Whole electrons as constraints: ZnH₃⁻ as the Zn–H1 bond stretches, (6e, 7o)

The model geometry is planar D3h, with these bond lengths in Å: each Zn–H 1.67. From there Zn–H1 is set to r = 1.67, 3.3, 4.2 and 5.3 Å, the pieces moving rigidly. At each point H is the Coulomb Hamiltonian of 6 electrons in the 7 active orbitals of a ¹A₁ CASSCF/cc-pVDZ solution, with 14 inner orbitals (7 a₁, 1 a₂, 3 b₁, 3 b₂) kept full. This finite model is defined by its integrals in double precision, and its lower bounds say nothing about the continuum.

The active orbitals are rotated to diagonalize their Löwdin population on one side of the bond, A (Zn, H2 and H3), assigned to A if that exceeds ½, and made natural within each side. At 5.3 Å, A has orbitals 1, 2, 3, 4, 5 and 6 of these (C2v labels):
1 (a₁): σ(Zn–H2, Zn–H3); H2/H3 1s 56%, Zn 4s 42%
2 (b₂): σ(Zn–H2, Zn–H3); H2/H3 1s 86%, Zn 4p 14%
3 (a₁): on Zn; Zn 4p 51%, Zn 4s 26%, non-valence 13%
4 (a₁): σ*(Zn–H2, Zn–H3); Zn 4p 32%, H2/H3 1s 32%, Zn 4s 29%
5 (b₂): on Zn; Zn 4p 80%, H2/H3 1s 14%
6 (b₁): Zn 4pπ
7 (a₁): H1 1s

E(r) is H's lowest singlet eigenvalue, in millihartree (mEh) from −1779.574 hartree, and the stretching energy is E(5.3 Å) − E(1.67 Å). Do the density-matrix lower bounds share out fractions of an electron, and what does it buy to forbid that?

Energy bounds are rounded outwards (lower ones down, upper ones up). The gaps and percentages that follow come from the printed numbers.

⟨H⟩ is linear in the one- and two-electron density matrices (the moments), so its minimum under conditions that every state obeys is a lower bound, here certified in interval arithmetic. The minimizing moments are called the optimum. With annihilators a, occupations n = a†a and their total N, ⟨B†B⟩ ≥ 0 for any linear combination B of monomials aa (D), a†a† (Q) or a†a (G). For aaa (T1) or a†aa (T2), the three-electron terms cancel in ⟨B†B + BB†⟩ ≥ 0. The moments are spin-invariant, and obey the sum rules ⟨X(N − 6)⟩ = ⟨XS_z⟩ = 0 for X = 1 or a†a.

A count K, meaning a sum of occupations with integer coefficients, has integer eigenvalues, so ⟨(K − j)(K − j − 1)⟩ ≥ 0 for every whole j. This cut is linear in the moments. It says that if ⟨K⟩ has the fractional part f, then K's variance is at least f(1 − f), where G only asks for 0.

Full CI gives a numerically exact trial state Ψ, and a stretching energy of 101.244 mEh. Each lower bound below is followed by its gap to the trial energy, as a share of that. N_A counts the active electrons on A, and is listed by its mean and variance (rounded and uncertified).
r | E ≤ | N_A in Ψ | E ≥ by DQG | its N_A | E ≥ by DQG+T1+T2 | its N_A
1.67 Å | 0.089 | 5.049, 0.391 | −1.92 (2.0%) | 5.050, 0.390 | 0.072 (0.017%) | 5.049, 0.391
3.3 Å | 59.642 | 4.713, 0.263 | 57.45 (2.2%) | 4.715, 0.262 | 59.615 (0.027%) | 4.713, 0.263
4.2 Å | 83.740 | 4.691, 0.228 | 81.27 (2.4%) | 4.694, 0.227 | 83.706 (0.034%) | 4.691, 0.228
5.3 Å | 101.333 | 4.850, 0.129 | 97.86 (3.4%) | 4.851, 0.129 | 101.279 (0.053%) | 4.850, 0.129
At 5.3 Å neither optimum clearly breaks the cut for N_A, but other counts can still be too sharp.

At 5.3 Å, Ψ has the leading weights |2210001⟩ 0.823, |2200002⟩ 0.146, |1111101⟩ 0.0079, |2012001⟩ 0.0049 (digits are occupations), and the mean occupations 1.97, 1.97, 0.85, 0.03, 0.02, 0.01, 1.15. The DQG optimum has 1.97, 1.96, 0.85, 0.03, 0.02, 0.01, 1.15. A search over coefficients 0 and ±1 now adds, at first one at a time, cuts that are violated by over 0.001 (n with no arrow counts both spins). Each line describes the optimum under the cuts above it, only the first few are shown, and a sum marked ≈ was taken before rounding. From DQG, each line's cut is the best of up to six tried.

From DQG, where E ≥ 97.86:
K = n₁↑ + n₂↑ + n₆↑ + n₇↑ − n₁↓ − n₂↓ − n₆↓ has the mean 0.5745 and the variance 0.2402, below 0.5745×0.4255 = 0.2444 (in Ψ, 0.5751 and 0.2449). Imposing ⟨K(K − 1)⟩ ≥ 0 gives E ≥ 97.94, with 2.3% of the gap closed.

At 3.3 Å, the orbitals are 1 [σ(Zn–H2, Zn–H3), a₁], 2 [σ(Zn–H2, Zn–H3), b₂], 3 [on Zn, a₁], 4 [σ*(Zn–H2, Zn–H3), a₁], 5 [on Zn, b₂], 6 [Zn 4pπ, b₁] and 7 [H1 1s, a₁], with the first 6 on A. Ψ has the leading weights |2210001⟩ 0.636, |2200002⟩ 0.306, |2220000⟩ 0.028, |1111101⟩ 0.0065, and the mean occupations 1.98, 1.97, 0.72, 0.03, 0.02, 0.00, 1.29. The DQG optimum has 1.97, 1.96, 0.72, 0.03, 0.02, 0.01, 1.28.

From DQG, where E ≥ 57.45:
K = n₁↑ + n₂↑ + n₄↑ + n₆↓ has the mean 1.9888 and the variance 0.0090, below 0.9888×0.0112 = 0.0111 (in Ψ, 1.9889 and 0.0119). Imposing ⟨(K − 1)(K − 2)⟩ ≥ 0 gives E ≥ 57.48, with 1.4% of the gap closed.
K = n₁↑ + n₂↑ + n₆↓ − n₁↓ − n₆↑ has the mean 0.9820 and the variance 0.0166, below 0.9820×0.0180 = 0.0177 (in Ψ, 0.9830 and 0.0171). Imposing ⟨K(K − 1)⟩ ≥ 0 gives E ≥ 57.49, with 1.8% of the gap closed so far.

The lower bounds after up to 9 such cuts each, with the share of each gap that the cut for N_A alone closes, and that all of them close (– if the search found none violated by over 0.001 at the start, or there was no gap):
r | DQG and cuts | N_A alone | all cuts | DQG+T1+T2 and cuts | N_A alone | all cuts
1.67 Å | −1.92 (2.0%) | – | – | 0.072 (0.017%) | – | –
3.3 Å | 57.49 (2.1%) | – | 1.8% | 59.615 (0.027%) | – | –
4.2 Å | 81.35 (2.4%) | – | 3.2% | 83.706 (0.034%) | – | –
5.3 Å | 97.94 (3.4%) | – | 2.3% | 101.279 (0.053%) | – | –

At 5.3 Å, DQG with cuts (1.4 s, the whole search included) is still looser than DQG+T1+T2 without (1.3 s). In this orbital space the stretching energy is at least 97.86 − 0.089 = 97.771 mEh by DQG, and at least 101.279 − 0.089 = 101.19 by DQG+T1+T2.